One biased qubit and two modes with rotating-wave coupling

With Pauli matrices X, Y, Z and untruncated oscillators a and b, in units of a's quantum,
H = 0.25X + Z + a†a + b†b + [(0.5X − 0.5iY)a† + h.c.] + [(0.5X − 0.5iY)b† + h.c.].
Bound the ground energy E from below, by sums of squares and by constraints on the ground state's moments.

Bounds are rounded outwards (lower ones down, upper ones up). Gaps and percentages come from the printed numbers, unless stated otherwise.

H is real and commutes with the relabelling (b → a, a → b). A Ritz state with up to 4 quanta gives E ≤ −1.16596225, which is S ≈ 0.135 below the uncoupled level at −1.031. Dropping the squares A†A with A = 0.5X − 0.5iY + a and A†A with A = 0.5X − 0.5iY + b leaves −1 + 0.25X, so E ≥ −1.2500, a gap of 0.62 S.

Any other squares A†A may be dropped too, if what remains acts on the qubit alone. Letting A combine a, a†, b, b† and qubit operators of the same symmetry gives −1.1857, closing 77% of that gap. Further terms in A, the best pair first, with the runners-up in brackets:
Za and Za†: −1.1783, 85% closed (in their place, the pair with Zb would reach about −1.1783 and that with Xa −1.1803).
Zb and Zb†: −1.16655, 99% closed (in their place, the pair with iYb would reach about −1.17269 and that with Xb −1.17401).
Xa and Xa†: −1.16618, 99.7% closed (in their place, the pair with iYa would reach about −1.16618 and that with Xb −1.16618).

Pruned and rounded, such a certificate is H = R + Σ Qᵢⱼvᵢ†vⱼ, with Q positive semidefinite and given by its lower triangle:
v = (X, iY, Z, a, a†, b, b†),
Q = [0.527; −0.5, 0.544; −0.049, 0.125, 0.097; 0.505, −0.468, −0.032, 0.988; −0.005, 0.032, 0.032, 0, 0.012; 0.505, −0.468, −0.032, −0.011, 0, 0.988; −0.005, 0.032, 0.032, 0, 0.011, 0, 0.012].
Expanding reproduces H's terms with oscillators, here up to adjoints and relabelling:
Xa: 0.505 − 0.005 = 0.5
iYa: 0.468 + 0.032 = 0.5
a†a: 0.988 + 0.012 = 1
Za: −0.032 + 0.032 = 0
b†a: −0.011 + 0.011 = 0
What remains is R = −1.192, so E ≥ −1.192. This short version closes 69% of the first gap.

Allowing every A that is linear in the oscillators is the same as minimizing ⟨H⟩ over moments of degree 2 with all ⟨A†A⟩ ≥ 0, and gives −1.1659658. An eigenstate also has ⟨[H, O]⟩ = 0, which that optimum violates. For example, with shares from unrounded bounds:
[H, Xa] = −0.5 − 0.5Z − Xa + 2iYa + Za² − Za†a + Zab − Zb†a has the mean −7.2e-4. Imposed alone, it closes 6.1% of what is left.
[H, iYa] = −0.5 − 0.5Z + 2Xa − iYa − 0.5Za − Za² − Za†a − Zab − Zb†a has the mean 7.3e-4. Imposed alone, it closes 3.9% of what is left.
A ground state has ⟨O†[H, O]⟩ ≥ 0 as well, since O cannot lower its energy. The cases that limit the fourth moments are
O = a²: ⟨Xa†²a − iYa†²a + 2a†²a²⟩ ≤ 0.
O = ab: ⟨0.5(Xa†b†a + Xa†b†b) − 0.5i(Ya†b†a + Ya†b†b) + 2a†b†ab⟩ ≤ 0.
O = b²: ⟨Xb†²b − iYb†²b + 2b†²b²⟩ ≤ 0.

In the table O runs over the products whose commutator fits the degree, and ⟨Oᵢ†[H, Oⱼ]⟩ is a positive matrix.
constraints | moments | lower bound | gap/S | time
degree 2: squares | 20 | −1.1659658 | 2.6e-5 | 8 ms
and [H, O] | 20 | −1.1659653 | 2.3e-5 | 9 ms
and O†[H, O] | 20 | −1.1659653 | 2.3e-5 | 20 ms
degree 4: squares alone | 81 | −1.1659658 | 2.6e-5 | 30 ms
and O†[H, O] for O = a², ab, b² | 81 | −1.16596231 | 4.4e-7 | 40 ms
and [H, O] | 81 | −1.16596229 | 3.0e-7 | 40 ms
and O†[H, O] | 81 | −1.16596227* | 1.5e-7 | 60 ms
*Proved, but the solver was too inaccurate to tell whether these constraints give more.
Squares of degree 4 alone gain nothing, as their quartic terms cannot cancel. The solver's residuals are bounded with the ground state's ‖aᵏψ‖ ≤ 1 and ‖bᵏψ‖ ≤ 1, which follow from taking those powers for O. Maximizing ⟨H⟩ under the last row's constraints gives E ≤ −1.1659622 with no trial state.

With ⟨H⟩ held below the Ritz bound, the sixth row encloses these moments of the equal mixture of ground states:
moment | first row's optimum (uncertified) | proved
⟨X⟩ | −0.731 | [−0.7310, −0.7309]
⟨Z⟩ | −0.574 | [−0.5745, −0.5744]
⟨Xa⟩ | −0.249 | [−0.2496, −0.2495]
⟨iYa⟩ | −0.132 | [−0.1322, −0.1321]
⟨a²⟩ | 0.059 | [0.0587, 0.0588]
⟨a†a⟩ | 0.177 | [0.1773, 0.1774]